TM gap above band 6 of a hexagonal photonic crystal of round rods, with plane group p6

Light in the plane of an infinite crystal obeys −∇²E = (2πν)² εE, for the field perpendicular to the plane, where ν is 1 over the vacuum wavelength. The cell is spanned by two unit vectors 120° apart. With centres in fractional coordinates, ε = 16 in discs of radius 0.05 centred at (7/60, 0.45), (1/3, 53/60), (0.45, 1/3), (0.55, 2/3), (2/3, 7/60) and (53/60, 0.55); and ε = 1 elsewhere. Bound max ν₆(k) and min ν₇(k) over the Brillouin zone.

Bounds, including that on |k|, are rounded outwards (lower ones down, upper ones up). So are the percentages that bound gap/midgap, which come from the printed bounds on ν.

Wave vectors are listed in the reciprocal basis, so exp(2πi G·r) is periodic for integers G = (h, j), and |G|² = (4/3)[h² + hj + j²]. The discs fill f = 6×π×0.05²/(√3/2) ≈ 0.05441 of the cell. So ε has mean 1.816 and Fourier coefficients 15 × f F S, where F = 2J₁(x)/x at x = 2π|G| × radius, and S is the mean of exp(−2πi G·r) over the centres. These are the first few, with each entry calculated from unrounded values:

G | G² | x | F | S | coefficient
(1, 0) | 4/3 | 0.36 | 0.984 | −0.236 | −0.189
(1, 1) | 4 | 0.63 | 0.951 | −0.166 | −0.129
(2, 0) | 16/3 | 0.73 | 0.936 | 0.138 | 0.105
(1, 2) | 28/3 | 0.96 | 0.889 | 0.849 | 0.616
(2, 1) | 28/3 | 0.96 | 0.889 | −0.418 | −0.303
(3, 0) | 12 | 1.09 | 0.859 | −0.059 | −0.041
(2, 2) | 16 | 1.26 | 0.815 | −0.386 | −0.257

Write [g] for a function's matrix in the kept plane waves. Ritz's method, with [ε], gives upper bounds. By Cauchy–Schwarz, multiplication by a positive g is at least the operator that is [1/g]⁻¹ on those waves and 0 on the rest. Apply that to g = c − ε, with a constant c > 16. The omitted waves then decouple and see ε = c. So replacing [ε] by c − [1/g]⁻¹ gives lower bounds, so long as each omitted wave has |k + G|² ≥ cν².

Symmetry and time reversal leave 1/6 of the zone, a triangle with corners Γ = (0, 0), K′ = (2/3, −1/3) and K = (1/3, 1/3). There |k| ≤ 0.667, so c = (least omitted |G| − 0.667)²/1.12², rounded down, serves up to ν = 1.12. Where a coarse search puts the edges:

waves | next G² | c | ν₆ at M = (1/2, 0) | ν₇ at Γ | time
13 | 16/3 | 2.15 | ≤ 0.998, no lower bound | ≤ 1.069, no lower bound | 3 ms
43 | 52/3 | 9.74 | ≤ 0.860, no lower bound | ≤ 1.043, no lower bound | 5 ms
121 | 48 | 31.2 | [0.749, 0.811] | [1.006, 1.029] | 29 ms
349 | 388/3 | 91.3 | [0.7919, 0.7992] | [1.0198, 1.0222] | 0.3 s

With 349 waves, the symmetry points and corners have:

k | vacuum ν² | ν₆ | ν₇
Γ | 0, 4/3 (×6) | [0.740, 0.747] | [1.019, 1.023]
M = (1/2, 0) | 1/3 (×2), 1 (×2), 7/3 (×4) | [0.791, 0.800] | [1.036, 1.041]
K′ | 4/9 (×3), 16/9 (×3), 28/9 (×6) | [0.776, 0.784] | [1.037, 1.041]

The quadratic form is convex in k. So on a triangle, the top Ritz value in the centre's six lowest states is greatest at a corner, and bounds ν₆ from above. Five triangles give ν₆ ≤ 0.8206:

corners | its ν there
Γ, (1/3, −1/6), (1/6, 1/6) | 0.7713, 0.8056, 0.8051
(1/6, 1/6), (1/3, −1/6), (1/3, 1/12) | 0.7945, 0.8008, 0.8020
(1/6, 1/6), (1/3, 1/12), K | 0.8006, 0.7987, 0.8042
(1/3, −1/6), (1/2, 0), K | 0.8067, 0.8059, 0.8206
(1/3, −1/6), K′, (1/2, 0) | 0.8055, 0.8000, 0.8149

For ν₇, take the lower-bound form, replace it by its tangent in k at the centre, and add a large penalty, of rank six, on its own six lowest states there. The least eigenvalue is then at most ν₇², and concave in k, so it's least at a corner. Five triangles give ν₇ ≥ 0.9855:

corners | its ν there
Γ, (1/3, −1/6), (1/6, 1/6) | 0.9925, 1.0076, 1.0082
(1/6, 1/6), (1/3, −1/6), (1/3, 1/12) | 1.0179, 1.0063, 1.0294
(1/6, 1/6), (1/3, 1/12), K | 1.0216, 1.0284, 1.0187
(1/3, −1/6), (1/2, 0), K | 0.9855, 1.0311, 0.9936
(1/3, −1/6), K′, (1/2, 0) | 1.0148, 1.0189, 1.0183

Now bisect the worst cell repeatedly, each half keeping its parent's bound if that is better.

triangles | max ν₆ ≤ | min ν₇ ≥ | gap/midgap ≥ | time
1 + 1 | 0.8516 | 0.9276 | 8.5% | 80 ms
5 + 5 | 0.8206 | 0.9855 | 18.2% | 0.5 s
20 + 20 | 0.8037 | 1.0168 | 23.4% | 2.3 s
80 + 80 | 0.7994 | 1.0198 | 24.2% | 9.0 s

So 0.7994 < ν < 1.0198 has no TM mode. Conversely ν₆ ≥ 0.7919 at M = (1/2, 0) and ν₇ ≤ 1.0222 at Γ, which encloses both edges and limits the ratio to 25.4%. Before rounding, the cutoff's uncertainty in those two levels makes up nearly all of the enclosures' combined width. Those two Ritz states hold 86% and 20% of their electric energy where ε = 16.

TE modes fill this gap: band 3 runs from below 0.641 at K′ to above 1.059 at Γ.

With 151 waves and other sizes:

radius | max ν₆ | min ν₇
0.035 | [0.854, 1.011] | [1.040, 1.077]
0.045 | [0.765, 0.863] | [1.013, 1.042]
0.055 | [0.706, 0.759] | [0.988, 1.012]
0.065 | [0.645, 0.684] | [0.958, 0.987]

Raising ε anywhere lowers every frequency, so 0.863 < ν < 0.988 stays free of TM modes even if each radius errs independently by up to 0.005.